Building the Kantorovich potential of six electrons on 11 sites of a square lattice

A finite lattice model has six electrons, at most one per site. The sites are A (1,0), B (0,1), C (1,1), D (2,1), E (3,1), F (0,2), G (1,2), H (2,2), J (3,2), K (2,3), L (3,3):

    A
  B C D E
  F G H J
      K L

The softened Coulomb pair energy 120/(r + 1) is rounded to w = 60, 50, 40, 37, 31, 30, 29, 26 at squared distances r² = 1, 2, 4, 5, 8, 9, 10, 13. The mean occupations are ρ = A 0.6, B 0.4, C 0.6, D 0.8, E 0.6, F 0.4, G 0.6, H 0.6, J 0.6, K 0.4, L 0.4. A plan is a mixture of configurations (lists of occupied sites) with these means, and V is the least mean repulsion of any plan. No quantum state with these occupations has less.

The pair energies are
   B  C  D  E  F  G  H  J  K  L
A 50 60 50 37 37 40 37 31 29 26
B    60 40 30 60 50 37 29 31 26
C       60 40 50 60 50 37 37 31
D          60 37 50 60 50 40 37
E             29 37 50 60 37 40
F                60 40 30 37 29
G                   60 40 50 37
H                      60 60 50
J                         50 60
K                            60

Given any potential u on the sites, call a configuration's repulsion minus its sum of u its net energy. If c is the lowest of the 462 net energies, averaging gives V ≥ c + Σ u_i ρ_i. Start from u = 0. The lowest configuration is ABEFKL, so V ≥ c = 50 + 37 + 37 + 29 + 26 + 30 + 60 + 31 + 26 + 29 + 37 + 40 + 37 + 29 + 60 = 558.

If every lowest configuration has at most k electrons in a set S, but ρ(S) > k, raising u on S by δ gains δ(ρ(S) − k), until a fuller configuration ties. Each step scans many sets for an S with a large gain. It lists the configurations that are lowest, then one that ties with them soonest and its present net energy. A site written twice counts double, and is raised by 2δ.
1. S = CDGH has ρ = 2.6 but gets none from ABEFKL. ABEFHL has 1 there, at 578, so δ = 20. Now u = (0, 0, 20, 20, 0, 0, 20, 20, 0, 0, 0), c = 558, V ≥ 610.
2. S = CDGHJ has ρ = 3.2 but gets at most 1 from ABEFHL, ABEFKL. ACEFHL has 2 there, at 606 − 20 − 20 = 566, so δ = 8. Now u = (0, 0, 28, 28, 0, 0, 28, 28, 8, 0, 0), c = 550, V ≥ 627.6.
3. S = CDEGHJK has ρ = 4.2 but gets at most 3 from ABEFHL, ACEFHL, ADEFGL, ADFGJL. ABEGJK has 4 there, at 601 − 28 − 8 = 565, so δ = 15. Now u = (0, 0, 43, 43, 15, 0, 43, 43, 23, 15, 0), c = 505, V ≥ 645.6.
4. S = DEHJ has ρ = 2.6 but gets at most 2 from ABEGJK, ACEFHL, ACEFJK, ACEGKL, ADEFGL, ADFGJL. BDEGJK has 3 there, at 654 − 43 − 15 − 43 − 23 − 15 = 515, so δ = 10. Now u = (0, 0, 43, 53, 25, 0, 43, 53, 33, 15, 0), c = 485, V ≥ 651.6.
5. S = CDGH has ρ = 2.6 but gets at most 2 from ABEGJK, ACEFHL, ACEFJK, ADEFGL, ADFGJL, BDEGJK, CDEFJK. CDEFHL has 3 there, at 663 − 43 − 53 − 25 − 53 = 489, so δ = 4. Now u = (0, 0, 47, 57, 25, 0, 47, 57, 33, 15, 0), c = 477, V ≥ 654.
6. S = HJ has ρ = 1.2 but gets at most 1 from ACEFHL, ADEFGL, ADFGJL, BDEGJK, CDEFHL, CDEFJK. ABEGHJ has 2 there, at 648 − 25 − 47 − 57 − 33 = 486, so δ = 9. Now u = (0, 0, 47, 57, 25, 0, 47, 66, 42, 15, 0), c = 468, V ≥ 655.8.
7. S = ABCD has ρ = 2.4 but gets at most 2 from ABEGHJ, ACEFHJ, ACEFHL, ADFGJL, ADFHJK, AEFGHJ, BDEGJK, CDEFHL, CDEFJK. ABDGJK has 3 there, at 630 − 57 − 47 − 42 − 15 = 469, so δ = 1. Now u = (1, 1, 48, 58, 25, 0, 47, 66, 42, 15, 0), c = 466, V ≥ 656.2.
8. S = ACDGH has ρ = 3.2 but gets at most 3 from ABDGJK, ABEGHJ, ACEFHJ, ACEFHL, ADFGJL, ADFHJK, BDEGJK, CDEFHL, CDEFJK. ACEGHL has 4 there, at 655 − 1 − 48 − 25 − 47 − 66 = 468, so δ = 2. Now u = (3, 1, 50, 60, 25, 0, 49, 68, 42, 15, 0), c = 460, V ≥ 656.6.
9. S = CDEGJ has ρ = 3.2 but gets at most 3 from ABDGJK, ABEGHJ, ACEFHJ, ACEFHL, ACEGHL, ADFGHJ, ADFGJL, ADFHJK, CDEFHL. ACEGJK has 4 there, at 645 − 3 − 50 − 25 − 49 − 42 − 15 = 461, so δ = 1. Now u = (3, 1, 51, 61, 26, 0, 50, 68, 43, 15, 0), c = 457, V ≥ 656.8.
10. S = BCCDGHJ has ρ = 4.2 but gets at most 4 from ABDGJK, ABEGHJ, ACEFHJ, ACEGHL, ACEGJK, ADFGHJ, ADFGJL, CDEFHL. ABDGHJ has 5 there, at 684 − 3 − 1 − 61 − 50 − 68 − 43 = 458, so δ = 1. Now u = (3, 2, 53, 62, 26, 0, 51, 69, 44, 15, 0), c = 453, V ≥ 657.

The lowest configurations can now be mixed into ρ, and such a plan attains the bound:
probability | configuration | repulsion | sum of u
0.4 | ABDGJK | 630 | 177
0.4 | CDEFHL | 663 | 210
0.2 | ACEGHJ | 699 | 246
Hence V = 0.4·630 + 0.4·663 + 0.2·699 = 657, which is 83.36 below the mean field, Σ_{i<j} w_ij ρ_i ρ_j = 740.36. Relative to that 83.36, the gap was 119% initially, 35% after step 2, 3.6% after step 5, 0.48% after step 8 and 0.24% after step 9.

Other starting points would have given:
trial potential | u, rounded | lowest | V ≥ | gap
the Hartree potential Σ_{j≠i} w_ij ρ_j | 220, 232, 267, 260, 237, 228, 261, 277, 244, 241, 222 | ACEFHL | 635.8 | 25%
the Fermi–Amaldi potential, 5/6 of Σ_{j≠i} w_ij ρ_j | 183, 194, 223, 216, 197, 190, 218, 231, 204, 201, 185 | ACEFHL | 631.4 | 31%
the potential of ρ less the one unit of charge nearest the site (its own first) | 196, 196, 243, 248, 213, 192, 237, 253, 220, 205, 186 | ACEFHL | 650.2 | 8.2%